3-state Potts model on the garnet lattice, with J₁, J₂, J₃ and J₄′

The infinite garnet lattice has sites (0,2,−3), (−1,0,−2), (3,0,−2), (0,−2,−1), (2,−3,0), (−2,−1,0), (2,1,0), (−2,3,0), (0,2,1), (−3,0,2), (1,0,2), (0,−2,3), repeated with periods (4,4,4), (4,−4,4) and (−4,4,4), with metric R² = x² + y² + z². Each site has one of 3 colours s, and H = Σ J δ(sᵢ, sⱼ), counting each pair once, with couplings labelled by symmetry class.

class | R² | example | pairs per site
1 | 6 | (2,1,0) to (0,2,1) | 2
2 | 14 | (−2,−1,0) to (0,2,1) | 4
3 | 16 | (2,−3,0) to (2,1,0) | 1
4′ | 20 | (2,1,0) to (−2,3,0), ends share 1 class-1 neighbour | 2

Bound the ground-state energy per site, E₀, for (J₁, J₂, J₃, J₄′) = (8, −1, −2, 1), (−10, 9, 4, 11) and (5, 2, 3, 1).

With spatial averages P = ⟨δ(sᵢ, sⱼ)⟩, the energy per site is E = 2J₁P₁ + 4J₂P₂ + J₃P₃ + 2J₄′P₄′. An inequality that holds in every state of a small cluster can be averaged over all the cluster's symmetry images. That makes it a linear constraint on these moments in any configuration, periodic or not. Below, a, b, c, … are the values on a cluster's sites, in order, and brackets give the classes of their pairs. Each step adds a constraint that the last optimum violates, and minimizes E again. The steps were picked from a wider search, with the final certificate known.

For (8, −1, −2, 1), E = 16P₁ − 4P₂ − 2P₃ + 2P₄′. Term by term, E ≥ −6 at the moments (P₁, P₂, P₃, P₄′) = (0, 1, 1, 0).
On the triangle a (−2,−1,0), b (0,2,1), c (1,0,2) [bc in class 1; ab, ac in 2], weights −1, 1, 1 give ⟨Σ N²⟩ = 3 + 2P₁ − 4P₂ ≥ 1, or L₁ = 1 + P₁ − 2P₂ ≥ 0. Here N is the total weight of the sites of one colour, and 3 integers with a given sum have the least Σ N² when as equal as possible. It was −1 at the last optimum; now linear programming gives E ≥ −4 at (0, 1/2, 1, 0).
On the triangle a (2,−3,0), b (2,1,0), c (1,0,2) [bc in 1; ac in 2; ab in 3], weights −1, 1, 1 give ⟨Σ N²⟩ = 3 + 2P₁ − 2P₂ − 2P₃ ≥ 1, or L₂ = 1 + P₁ − P₂ − P₃ ≥ 0. It was −1/2; now E ≥ −3 at (0, 1/2, 1/2, 0).
On a (3,0,−2), b (2,−3,0), c (2,1,0), d (1,0,2) [ac, cd in 1; ab, bd in 2; bc in 3; ad in 4′], weights 1, −1, 1, 1 give ⟨Σ N²⟩ = 4 + 4P₁ − 4P₂ − 2P₃ + 2P₄′ ≥ 1+1, or L₃ = 1 + 2P₁ − 2P₂ − P₃ + P₄′ ≥ 0. It was −1/2; now E ≥ −2 at (0, 1/2, 1/2, 1/2).
The certificate is E + 2 = 2L₃ + 12P₁, in which no term is negative. From above, a search of periodic cells suggests colour 1 where z ≡ 0 mod 3; colour 2 for 2; otherwise colour 3 (36-site cell). Per cell 0 of 72, 48 of 144, 24 of 36 and 24 of 72 pairs are alike, and the moments are (0, 1/3, 2/3, 1/3), so E₀ = −2.
Relative to the ordering energy (a uniformly random configuration’s energy minus this one’s), 4 + 2 = 6, the gap went 67%, 33%, 17%, 0, and dropping one constraint reopens it to 17% (L₃). The simpler choice of colour 1 where x ≡ 0 mod 4; colour 2 for 2; otherwise colour 3 (12-site cell) has moments (0, 0, 1, 1), so the certificate's nonzero term is L₃ = 1, and it lies 2·1 = 2 above the lower bound.

For (−10, 9, 4, 11), E = −20P₁ + 36P₂ + 4P₃ + 22P₄′. With L₁ to L₃, E ≥ −20 at (1, 0, 0, 0).
On (2,1,0), (−2,3,0), (0,2,1) [ac, bc in 1; ab in 4′], weights 1, 1, −1 give ⟨Σ N²⟩ = 3 − 4P₁ + 2P₄′ ≥ 1, or L₄ = 1 − 2P₁ + P₄′ ≥ 0. It was −1; now E ≥ −10 at (1/2, 0, 0, 0).
On the tetrahedron a (−1,0,−2), b (1,4,−2), c (2,1,0), d (−2,3,0) [ac, ad, bc, bd in 2; ab, cd in 4′], unit weights give ⟨Σ N²⟩ = 4 + 8P₂ + 4P₄′ ≥ 4+1+1, or L₅ = −1 + 4P₂ + 2P₄′ ≥ 0. It was −1; now E ≥ −4 at (3/4, 0, 0, 1/2).
The certificate is E + 4 = 10L₄ + 6L₅ + 12P₂ + 4P₃. Take colour 1 at (2,5,0), (5,0,2), (0,2,5); colour 2 at (−1,0,−2), (0,−2,−1), (−2,−1,0); otherwise colour 3, with periods (4,4,4), (4,−4,4), (−4,4,4) (12-site cell). Per cell 18 of 24, 0 of 48, 0 of 12 and 12 of 24 pairs are alike, which matches the optimum, so E₀ = −4.
Relative to the ordering energy, 14 + 4 = 18, the gap went 89%, 33%, 0, and dropping one constraint reopens it to 39% (L₄) or 33% (L₅). For general couplings the multipliers are −J₁ on L₄, (J₁ + 2J₄′)/2 on L₅, 4J₂ − 2J₁ − 4J₄′ on P₂ and J₃ on P₃. Varying J₃ alone, the proof holds for J₃ ≥ 0.

For (5, 2, 3, 1), E = 10P₁ + 8P₂ + 3P₃ + 2P₄′. With L₁ to L₅, E ≥ 1 at (0, 0, 0, 1/2).
On the tetrahedron a (0,−2,−1), b (2,−3,0), c (2,1,0), d (1,0,2) [ab, cd in 1; ac, ad, bd in 2; bc in 3], unit weights give ⟨Σ N²⟩ = 4 + 4P₁ + 6P₂ + 2P₃ ≥ 4+1+1, or L₆ = −1 + 2P₁ + 3P₂ + P₃ ≥ 0. It was −1; now E ≥ 8/3 at (0, 1/3, 0, 0).
On the sites of L₃, unit weights give ⟨Σ N²⟩ = 4 + 4P₁ + 4P₂ + 2P₃ + 2P₄′ ≥ 4+1+1, or L₇ = −1 + 2P₁ + 2P₂ + P₃ + P₄′ ≥ 0. It was −1/3; now E ≥ 19/6 at (0, 1/6, 1/2, 1/6).
On the tetrahedron a (−1,0,−2), b (2,1,0), c (−2,3,0), d (0,2,1) [bd, cd in 1; ab, ac, ad in 2; bc in 4′], unit weights give ⟨Σ N²⟩ = 4 + 4P₁ + 6P₂ + 2P₄′ ≥ 4+1+1, or L₈ = −1 + 2P₁ + 3P₂ + P₄′ ≥ 0. It was −1/3; now E ≥ 13/4 at (0, 1/4, 1/4, 1/4).
On a (3,0,−2), b (0,−2,−1), c (2,−3,0), d (2,1,0), e (1,0,2) [ad, bc, de in 1; ab, ac, bd, be, ce in 2; cd in 3; ae in 4′], unit weights give ⟨Σ N²⟩ = 5 + 6P₁ + 10P₂ + 2P₃ + 2P₄′ ≥ 4+4+1, or L₉ = −2 + 3P₁ + 5P₂ + P₃ + P₄′ ≥ 0. It was −1/4; now E ≥ 10/3 at (0, 1/3, 0, 1/3).
On a (3,0,−2), b (0,−2,−1), c (2,−3,0), d (2,1,0), e (4,−2,1), f (1,0,2), with [ab] for δ(a, b), add these lines, whose means follow the arrows:
  2([ad] + [bc] + [ce] + [df]) → 8P₁
  2([ac] + [bd] + [cf] + [de]) + [ab] + [ae] + [bf] + [ef] → 12P₂
  3[cd] → 3P₃
  [af] + [be] → 2P₄′
Over 3⁶ states the least sum is 5, so L₁₀ = −5 + 8P₁ + 12P₂ + 3P₃ + 2P₄′ ≥ 0. It was −1/3; now E ≥ 7/2 at (0, 3/8, 0, 1/4).
On a (0,2,−3), b (−1,0,−2), c (3,0,−2), d (0,−2,−1), e (2,−3,0), f (−2,−1,0), g (2,1,0), k (−2,3,0), l (0,2,1), m (−3,0,2), o (1,0,2), p (0,−2,3), add:
  6([bd] + [bf] + [df] + [gl] + [go] + [lo]) + 3([ab] + [cg] + [de] + [fm] + [kl] + [op]) → 54P₁
  −([ac] + [ag] + [ak] + [bk] + [cd] + [ce] + [eo] + [ep] + [fp] + [km] + [lm] + [mp]) − 3([bg] + [bl] + [dg] + [do] + [fl] + [fo]) → −30P₂
  2([al] + [bc] + [dp] + [eg] + [fk] + [mo]) → 12P₃
  2([ad] + [bm] + [co] + [ef] + [gk] + [lp]) → 12P₄′
Over 3¹² states the least sum is −6, so L₁₁ = 1 + 9P₁ − 5P₂ + 2P₃ + 2P₄′ ≥ 0. It was −3/8; now E ≥ 61/17 at (0, 6/17, 0, 13/34).
On the sites of L₁₀, add:
  4([ad] + [bc] + [ce] + [df]) → 16P₁
  3([ac] + [bd] + [cf] + [de]) + 2([ab] + [ae] + [bf] + [ef]) → 20P₂
  6[cd] → 6P₃
  [af] + [be] → 2P₄′
Over 3⁶ states the least sum is 8, so L₁₂ = −4 + 8P₁ + 10P₂ + 3P₃ + P₄′ ≥ 0. It was −3/34; now E ≥ 155/43 at (0, 15/43, 3/43, 13/43).
The certificate is E − 155/43 = (27/43)L₁₀ + (12/43)L₁₁ + (8/43)L₁₂ + (42/43)P₁. Take colour 1 at (0,−2,−5), (−2,1,−4), (2,3,−4), (3,0,−2), (0,−2,−1), (0,2,1), (5,0,2), (3,4,2), (2,−1,4), (−2,5,4), (0,2,5), (1,0,10); colour 2 at (1,0,−6), (−1,0,−2), (1,4,−2), (2,1,0), (−2,3,0), (4,−2,1), (0,−2,3), (−2,1,4), (2,3,4), (3,0,6), (0,−2,7), (0,2,9); otherwise colour 3, with periods (8,0,0), (0,8,0), (4,4,12) (36-site cell). Per cell 0 of 72, 48 of 144, 6 of 36 and 24 of 72 pairs are alike, and the moments are (0, 1/3, 1/6, 1/3), so 155/43 ≤ E₀ ≤ 23/6. The gap, (27/43)·(1/6) + (12/43)·(1/3) + (8/43)·(1/6) = 59/258, comes from L₁₀ = 1/6, L₁₁ = 1/3 and L₁₂ = 1/6. The search did not close it.
Relative to the ordering energy, 23/3 − 23/6 = 23/6, the gap went 74%, 30%, 17%, 15%, 13%, 8.7%, 6.4%, 6.0%, and dropping one constraint widens it to 8.7% (L₁₀), 8.7% (L₁₁) or 6.4% (L₁₂). The simpler choice of colour 1 at (−2,−1,0), (2,1,0), (0,−2,3), (0,2,5); colour 2 at (−1,0,−2), (0,−2,−1), (0,2,1), (1,0,2); otherwise colour 3, with periods (4,4,4), (4,−4,4), (−4,4,4) (12-site cell) has moments (1/4, 1/4, 0, 0), so the certificate's nonzero terms are L₁₁ = 2, L₁₂ = 1/2 and P₁ = 1/4, and it lies (12/43)·2 + (8/43)·(1/2) + (42/43)·(1/4) = 77/86 above the lower bound.

The searches whose results were kept took 0.8 s.